NH⁷⁺ at a bond length of 0.6: bounding the mean square distance from the axis from both sides by a moment bootstrap

An electron moves around two fixed nuclei on the z axis: A, of charge 7, at z = −0.3, and B, of charge 1, at z = 0.3. Its distances are a from A and b from B. E is the ground-state energy. In atomic units, without the constant Coulomb energy between A and B,
  H = −∇²/2 + V, with V = −7/a − 1/b.
Take it as known from a trial state that E ≤ −26.1733. The trial state's other means are not bounds, however. The task is to bound the mean square distance from the axis in the exact state, without a basis set.

Use the prolate spheroidal coordinates λ = 5(a + b)/3 and μ = 5(a − b)/3, and let p = λ² − μ², so that λ ≥ 1, −1 ≤ μ ≤ 1 and V = 20μ/p − 80λ/(3p). The lowest state is unique and has no nodes, so it is a function of λ and μ. With Δ = ∇²,
  |∇λ|² = 100(λ² − 1)/(9p), |∇μ|² = 100(1 − μ²)/(9p), ∇λ·∇μ = 0, Δλ = 200λ/(9p), Δμ = −200μ/(9p).
The quantity to bound is the mean of O = −9/100 + 9λ²/100 + 9μ²/100 − 9λ²μ²/100. In the trial state, which comes from a large variational calculation, this mean is about 0.040 (computed).

Let ψ be the lowest state, ⟨X⟩ the mean of X with weight |ψ|², and g = ∇ ln ψ. For any function f, ⟨f(H − E)⟩ = 0, which after integrating by parts reads
  ⟨f|g|²/2 + f(V − E) − Δf/4⟩ = 0.
For any vector field Y, integrating by parts gives
  ⟨Y·g + div Y/2⟩ = 0,
where div(h∇v) = ∇h·∇v + hΔv. Here Y and ∇f must stay bounded near the charges, have no jumps, and grow at most like a power, so that no boundary term is left. The bootstrap keeps a few of these identities, forgets that they come from a wave function, and allows any probability distribution of the configuration and of g that satisfies them. The bound is the most extreme mean of any allowed distribution. An identity that this distribution already satisfies can't improve it alone. One that it violates may not either, if other distributions tie with it. To prove a bound, add the identities with multipliers, so that f and Y become sums. Completing the square in g gives
  ⟨f(V − E) − Δf/4 + div Y/2 − |Y|²/(2f)⟩ ≤ 0, provided that f ≥ 0.
As f ≥ 0, this stays true with E raised to −26.1733. Call the function in these brackets U. Then if O + U ≥ C everywhere, ⟨O⟩ ≥ C, and if O − U ≤ C everywhere, ⟨O⟩ ≤ C. “Proved” means that this was verified rigorously for all configurations by Bernstein subdivision. Proved bounds are rounded outwards. Limits are for ε → 0⁺, and a vanishing probability can still add to a mean that is large there. The distributions are rounded, so they meet even the kept identities only to within about 3% of their terms.

Each round scans a list of 26 simple identities (27 for the upper bound) for single additions, taking each f with its matching Y. It also looks for groups, by adding all the identities up to some degree and, if they gain, dropping the least useful in turn. It sets aside additions that gain too little, are numerically doubtful, or would bring more than 6 new identities or 14 in all. Of the rest it keeps the one with the largest estimate of ln(old gap/new gap)/(n + 1), even if another has a better bound. Here n is the number of identities added, and the gap is to the trial state's mean of O. Any other additions shown are picked afterwards, and only if their bounds are worse and don't nearly tie. The tests on the distributions also come afterwards, and play no part in the choice.

First the lower bound. Start with (1) and (2):
  (1) f = 1: ⟨|g|²⟩/2 + 20⟨μ/p⟩ − 80⟨λ/p⟩/3 − E = 0.
  (2) Y = ∇λ: ⟨∇λ·g⟩ + 100⟨λ/p⟩/9 = 0.
These alone give nothing beyond the range of O itself (computed).

Round 1. Some of the candidate identities:
  (3) Y = ∇μ: ⟨∇μ·g⟩ − 100⟨μ/p⟩/9 = 0.
  (4) f = μ: ⟨μ|g|²⟩/2 + 50⟨μ/p⟩/9 − 80⟨λμ/p⟩/3 + 20⟨μ²/p⟩ − E⟨μ⟩ = 0.
  (5) Y = μ∇λ: ⟨μ∇λ·g⟩ + 100⟨λμ/p⟩/9 = 0.
  (6) Y = μ∇μ: ⟨μ∇μ·g⟩ + 50⟨1/p⟩/9 − 50⟨μ²/p⟩/3 = 0.
  (7) Y = μ²∇λ: ⟨μ²∇λ·g⟩ + 100⟨λμ²/p⟩/9 = 0.
  (8) Y = μ²∇μ: ⟨μ²∇μ·g⟩ + 100⟨μ/p⟩/9 − 200⟨μ³/p⟩/9 = 0.
  (9) f = λ: ⟨λ|g|²⟩/2 − 50⟨λ/p⟩/9 − 80⟨λ²/p⟩/3 + 20⟨λμ/p⟩ − E⟨λ⟩ = 0.
  (10) Y = λ∇λ: ⟨λ∇λ·g⟩ + 50⟨λ²/p⟩/3 − 50⟨1/p⟩/9 = 0.
  (11) Y = λ∇μ: ⟨λ∇μ·g⟩ − 100⟨λμ/p⟩/9 = 0.
Adding identities to those kept so far would give (computed):
  (3), (4), (5), (6), (7) and (8): ⟨O⟩ ≥ 0.021
  (6): no gain (meaning under about 1% of what is left to gain)
  (9) and (10): no gain
  (3): no gain
  (11): no gain
Keep (3), (4), (5), (6), (7) and (8). Leaving one of them out would give, for example (computed):
  (3), (4), (5), (6) and (7) alone: ⟨O⟩ ≥ 0.016
  (3), (4), (5), (6) and (8) alone: no gain
With f = 0.00985 − 0.0033μ and Y = (0.0267 − 0.007μ − 0.007μ²)∇λ + (0.019 − 0.01μ − 0.002μ²)∇μ, ⟨O⟩ ≥ 0.0202 is proved.
The allowed distribution with the smallest ⟨O⟩ is about this one (computed), which no wave function has:
  probability 0.377 at λ = 1.21, μ = −0.43 (0.23 from A), with g = −2.52∇λ − 2.03∇μ
  probability 0.36 at λ = 1.27, μ = −0.86 (0.12 from A), with g = −2.17∇λ − 2.06∇μ
  probability 0.19 at λ = 1.29, μ = −0.88 (0.12 from A), with g = −2.15∇λ − 2.06∇μ
  probability 0.065 at λ = 1.2, μ = −1 (on the axis, 0.060 from A), with g = −2.03∇λ − 2.05∇μ
  probability 0.008 at λ = 1.3, μ = 1 (on the axis, 0.090 from B), with g = −1.94∇λ − 1.07∇μ

Round 2. Some of the candidate identities, tested on this distribution with E = −26.1733:
  (12) Y = λμ∇μ: ⟨λμ∇μ·g⟩ + 50⟨λ/p⟩/9 − 50⟨λμ²/p⟩/3 = 0.
    Here the left side is 6.8 + 7.5 − 14.3 ≈ 0.0.
  (9) as above.
    Here the left side is 32.3 − 7.5 − 44.9 − 20.2 + 32.6 ≈ −7.7.
  (11) as above.
    Here the left side is −11.1 + 11.2 ≈ 0.1.
  (13) f = μ²: ⟨μ²|g|²⟩/2 − 50⟨1/p⟩/9 + 50⟨μ²/p⟩/3 − 80⟨λμ²/p⟩/3 + 20⟨μ³/p⟩ − E⟨μ²⟩ = 0.
    Here the left side is 14.0 − 6.0 + 11.4 − 22.9 − 11.3 + 14.6 ≈ −0.2.
  (14) Y = λ²∇μ: ⟨λ²∇μ·g⟩ − 100⟨λ²μ/p⟩/9 = 0.
    Here the left side is −13.7 + 14.0 ≈ 0.3.
  (15) f = λ²: ⟨λ²|g|²⟩/2 + 50⟨1/p⟩/9 − 50⟨λ²/p⟩/3 − 80⟨λ³/p⟩/3 + 20⟨λ²μ/p⟩ − E⟨λ²⟩ = 0.
    Here the left side is 40.2 + 6.0 − 28.1 − 56.2 − 25.3 + 40.7 ≈ −22.7.
  (16) Y = λμ²∇μ: ⟨λμ²∇μ·g⟩ + 100⟨λμ/p⟩/9 − 200⟨λμ³/p⟩/9 = 0.
    Here the left side is −4.6 − 11.2 + 15.8 ≈ 0.0.
  (10) as above.
    Here the left side is −18.7 + 28.1 − 6.0 ≈ 3.4.
Adding identities to those kept so far would give (computed):
  (12): no gain
  (11): ⟨O⟩ ≥ 0.0210
  (9), (11), (12), (13), (14) and (15): ⟨O⟩ ≥ 0.0322
  (16): no gain
  (9) and (10): no gain
Keep (9), (11), (12), (13), (14) and (15). Leaving one of them out would give, for example (computed):
  (9), (11), (12), (13) and (14) alone: ⟨O⟩ ≥ 0.0215
With f = 0.05929 − 0.0046λ − 0.0186μ + 0.0008λ² − 0.01μ² and Y = (0.12062 − 0.0455μ − 0.0336μ²)∇λ + (0.118 − 0.04λ − 0.08μ + 0.02λ² + 0.015λμ − 0.027μ²)∇μ, ⟨O⟩ ≥ 0.0319 is proved.

Now the upper bound. Start with (1) and (2).
No bound is found with these alone, so the search first adds (17) and (18):
  (17) f = λ³: ⟨λ³|g|²⟩/2 + 50⟨λ/p⟩/3 − 100⟨λ³/p⟩/3 − 80⟨λ⁴/p⟩/3 + 20⟨λ³μ/p⟩ − E⟨λ³⟩ = 0.
  (18) Y = λ³∇λ: ⟨λ³∇λ·g⟩ + 250⟨λ⁴/p⟩/9 − 50⟨λ²/p⟩/3 = 0.
With f = 0.0013λ³ − 0.0011 and Y = (0.002 + 0.0015λ³)∇λ, ⟨O⟩ ≤ 0.19 is proved.

Round 1. Adding identities to those kept so far would give (computed):
  (12): ⟨O⟩ ≤ 0.084
  (6): ⟨O⟩ ≤ 0.087
  (4) and (5): ⟨O⟩ ≤ 0.180
  (3): ⟨O⟩ ≤ 0.134
Keep (12). With f = 0.0025λ³ − 0.001 and Y = (0.0005 + 0.005λ³)∇λ − 0.006λμ∇μ, ⟨O⟩ ≤ 0.085 is proved.
The allowed distribution with the largest ⟨O⟩ is about this one (computed), which no wave function has:
  probability 0.48 at λ = 1.2, μ = −0.9 (0.090 from A), with g = −2.75∇λ − 1.95∇μ
  probability 0.37 at λ = 1.88, μ = −0.23 (0.50 from A), with g = −2.16∇λ − 0.17∇μ
  probability 0.15 at λ = 1, μ = −0.8 (between A and B, 0.060 from A), with g = −3.67∇λ − 3.2∇μ

Round 2. Some of the candidate identities, tested on this distribution with E = −26.1733:
  (5) as above.
    Here the left side is 10.7 − 13.4 ≈ −2.7.
  (11) as above.
    Here the left side is −9.5 + 13.4 ≈ 3.9.
  (3) as above.
    Here the left side is −8.7 + 11.6 ≈ 2.9.
Adding identities to those kept so far would give (computed):
  (5): ⟨O⟩ ≤ 0.078
  (11): ⟨O⟩ ≤ 0.069
  (3): ⟨O⟩ ≤ 0.070
Keep (11). With f = 0.0025 + 0.0028λ³ and Y = (0.0081 + 0.006λ³)∇λ + (0.01λ − 0.0033λμ)∇μ, ⟨O⟩ ≤ 0.07 is proved.
The allowed distribution with the largest ⟨O⟩ is about this one (computed), which no wave function has:
  probability 0.8 at λ = 1.19, μ = −0.82 (0.11 from A), with g = −2.52∇λ − 2.09∇μ
  probability 0.2 at λ = 2.1, μ = −0.2 (0.57 from A), with g = −2.24∇λ − 0.787∇μ
  probability 0.23ε at λ = 1 + ε, μ = 1 (at B), with g = −2.66∇λ − 1.26∇μ

Round 3. Some of the candidate identities, tested on this distribution with E = −26.1733:
  (9) as above.
    Here the left side is 38.4 − 8.3 − 49.1 − 19.1 + 35.9 ≈ −2.2.
  (10) as above.
    Here the left side is −23.1 + 30.7 − 6.9 ≈ 0.7.
  (3) as above.
    Here the left side is −8.57 + 8.62 ≈ 0.05.
  (13) as above.
    Here the left side is 16.5 − 6.9 + 14.0 − 26.1 − 9.6 + 14.3 ≈ 2.2.
  (7) as above.
    Here the left side is −8.6 + 10.9 ≈ 2.3.
  (19) Y = λμ²∇λ: ⟨λμ²∇λ·g⟩ + 50⟨λ²μ²/p⟩/3 − 50⟨μ²/p⟩/9 = 0.
    Here the left side is −10.4 + 19.1 − 4.7 ≈ 4.0.
Adding identities to those kept so far would give (computed):
  (9) and (10): ⟨O⟩ ≤ 0.0657
  (3): no gain
  (7) and (13): ⟨O⟩ ≤ 0.0597
  (19): ⟨O⟩ ≤ 0.0564
Keep (19). With f = 0.00595 + 0.00255λ³ and Y = (0.0125 + 0.0054λ³ + 0.004λμ²)∇λ + (0.015λ − 0.003λμ)∇μ, ⟨O⟩ ≤ 0.057 is proved.
The allowed distribution with the largest ⟨O⟩ is about this one (computed), which no wave function has:
  probability 0.492 at λ = 1.44, μ = −0.37 (0.32 from A), with g = −2.17∇λ − 1.71∇μ
  probability 0.28 at λ = 1.48, μ = −1 (on the axis, 0.14 from A), with g = −2.53∇λ − 1.87∇μ
  probability 0.2 at λ = 1, μ = −0.82 (between A and B, 0.054 from A), with g = −2.42∇λ − 2.05∇μ
  probability 0.028 at λ = 2.7, μ = −0.2 (0.75 from A), with g = −2.12∇λ − 0.75∇μ

Round 4. Some of the candidate identities, tested on this distribution with E = −26.1733:
  (6) as above.
    Here the left side is 5.3 + 6.1 − 11.3 ≈ 0.1.
  (3) as above.
    Here the left side is −8.75 + 9.23 ≈ 0.48.
  (15) as above.
    Here the left side is 53.2 + 6.1 − 28.0 − 58.9 − 24.3 + 53.3 ≈ 1.4.
  (9) as above.
    Here the left side is 36.5 − 7.4 − 44.8 − 19.7 + 36.6 ≈ 1.2.
  (10) as above.
    Here the left side is −22.7 + 28.0 − 6.1 ≈ −0.8.
  (4) as above.
    Here the left side is −17.9 − 4.6 + 26.3 + 13.6 − 16.5 ≈ 0.9.
  (5) as above.
    Here the left side is 10.4 − 11.0 ≈ −0.6.
Adding identities to those kept so far would give (computed):
  (6): ⟨O⟩ ≤ 0.0562
  (9) and (10): ⟨O⟩ ≤ 0.0557
  (3), (10) and (15): ⟨O⟩ ≤ 0.0523
  (4) and (5): ⟨O⟩ ≤ 0.0560
Keep (3), (10) and (15). Leaving one of them out would give, for example (computed):
  (3) and (15) alone: ⟨O⟩ ≤ 0.0542
  (3) and (10) alone: ⟨O⟩ ≤ 0.0535
With f = 0.01506 − 0.003λ² + 0.00295λ³ and Y = (0.0367 − 0.014λ + 0.0053λ³ + 0.0065λμ²)∇λ + (0.02 + 0.007λ − 0.0031λμ)∇μ, ⟨O⟩ ≤ 0.0528 is proved.

Together, 0.0319 ≤ ⟨O⟩ ≤ 0.0528.